Bazley's bounds for two electrons on a sphere

Two electrons on the surface of a sphere in ℝ³ have H = −½(∇₁² + ∇₂²) + V, with V = 10/r along the chord r, for unit radius. For a radius of 10 bohr the energy is E/100 hartree. E is the second level of symmetry ¹D°, whose states are functions of r times (x₁y₂ − x₂y₁)(z₁ − z₂) + (x₁z₂ − x₂z₁)(y₁ − y₂).

Bounds are rounded outwards (lower ones down, upper ones up). Gaps and other percentages come from the printed numbers.

Write the state as f(r) times the free state with orbital momenta 1 and 2. On f, H = 4 + K + V, and means ⟨…⟩ have the weight r⁵(4 − r²) on [0, 2]. Here Krᵏ = ¼k(k + 8) rᵏ − k(k + 4) rᵏ⁻², so Kr² = −12 + 5r² and Kr⁴ = −32r² + 12r⁴. ⟨Krᵏ⟩ = 0 and ⟨r⟩ = 32/21 give ⟨r⁻¹⟩ = 24/35, ⟨r²⟩ = 12/5, ⟨r³⟩ = 128/33, ⟨r⁴⟩ = 32/5, ⟨r⁵⟩ = 1536/143, ⟨r⁶⟩ = 128/7, ⟨r⁷⟩ = 2048/65, ⟨r⁸⟩ = 384/7 and ⟨r⁹⟩ = 8192/85.

K has eigenfunctions f₀ = 1, f₁ = 1 − (5/12)r² and f₂ = 1 − r² + (7/32)r⁴, at 0, 5 and 12, and ⟨f₁²⟩ = ⟨1 − (5/6)r² + (25/144)r⁴⟩ = 1 − 2 + 10/9 = 1/9 and ⟨f₂²⟩ = ⟨1 − 2r² + (23/16)r⁴ − (7/16)r⁶ + (49/1024)r⁸⟩ = 1 − 24/5 + 46/5 − 8 + 21/8 = 1/40. If P projects on the first n, Schwarz's inequality gives Bazley's V ≥ P(PV⁻¹P)⁻¹P. K plus this smaller operator is an n × n matrix with all other levels untouched, so its levels are lower bounds. V⁻¹ = r/10 needs
⟨f₀|r|f₀⟩ = ⟨r⟩ = 32/21
⟨f₀|r|f₁⟩ = ⟨r − (5/12)r³⟩ = 32/21 − 160/99 = −64/693
⟨f₁|r|f₁⟩ = ⟨r − (5/6)r³ + (25/144)r⁵⟩ = 32/21 − 320/99 + 800/429 = 128/819
⟨f₀|r|f₂⟩ = ⟨r − r³ + (7/32)r⁵⟩ = 32/21 − 128/33 + 336/143 = −16/3003
⟨f₁|r|f₂⟩ = ⟨r − (17/12)r³ + (61/96)r⁵ − (35/384)r⁷⟩ = 32/21 − 544/99 + 976/143 − 112/39 = −160/9009
⟨f₂|r|f₂⟩ = ⟨r − 2r³ + (23/16)r⁵ − (7/16)r⁷ + (49/1024)r⁹⟩ = 32/21 − 256/33 + 2208/143 − 896/65 + 392/85 = 2888/85085.
Normalized, V⁻¹ ≈ [[0.1524, −0.02771, −0.003370], [−0.02771, 0.1407, −0.03370], [−0.003370, −0.03370, 0.1358]], which is inverted before rounding.
For n = 2, inverting and adding K gives [[6.806, 1.341], [1.341, 12.373]], with second eigenvalue 9.5895 + √(2.7835² + 1.341²) ≈ 12.679. Merging all its eigenvalues, 6.500 and 12.679, with the untouched 12, 21, … leaves E − 4 ≥ 12.000.
For n = 3, inverting and adding K gives [[6.8428, 1.4763, 0.5362], [1.4763, 12.8773, 1.9917], [0.5362, 1.9917, 19.8730]], with second eigenvalue 12.632 < 21, so E − 4 ≥ 12.632.

From above, ⟨1/r − (5/12)r⟩ = 24/35 − 40/63 = 16/315 and ⟨1/r − (5/6)r + (25/144)r³⟩ = 24/35 − 80/63 + 200/297 = 928/10395 give the Ritz matrix [[6.857, 1.524], [1.524, 13.035]], with second eigenvalue 9.946 + √(3.089² + 1.524²) ≈ 13.390. Here are the bounds on E − 4, with gaps relative to V's shift of this level, about 7.64.
n | lower | upper | gap
2 | 12.000 | 13.391 | 18%
3 | 12.632 | 12.646 | 0.18%
4 | 12.6360 | 12.6400 | 0.052%
8 | 12.63826 | 12.63846 | 0.0026%
16 | 12.6384101 | 12.6384176 | 9.8×10⁻⁵%
32 | 12.63841657 | 12.63841684 | 3.5×10⁻⁶%
The last step divides the gap by (9.8×10⁻⁵)/(3.5×10⁻⁶) ≈ 28 ≈ 2^4.8, and 95% of the rest is the lower bound's, measured from the middle of the final enclosure. Even functions miss the cusp f′(0)/f(0) = 2. Inner projections and Rayleigh–Ritz on 6 powers of r, odd ones included (20 ms), give 12.63841682506 ≤ E − 4 ≤ 12.63841682541. Altogether 16.63841682506 ≤ E ≤ 16.63841682541.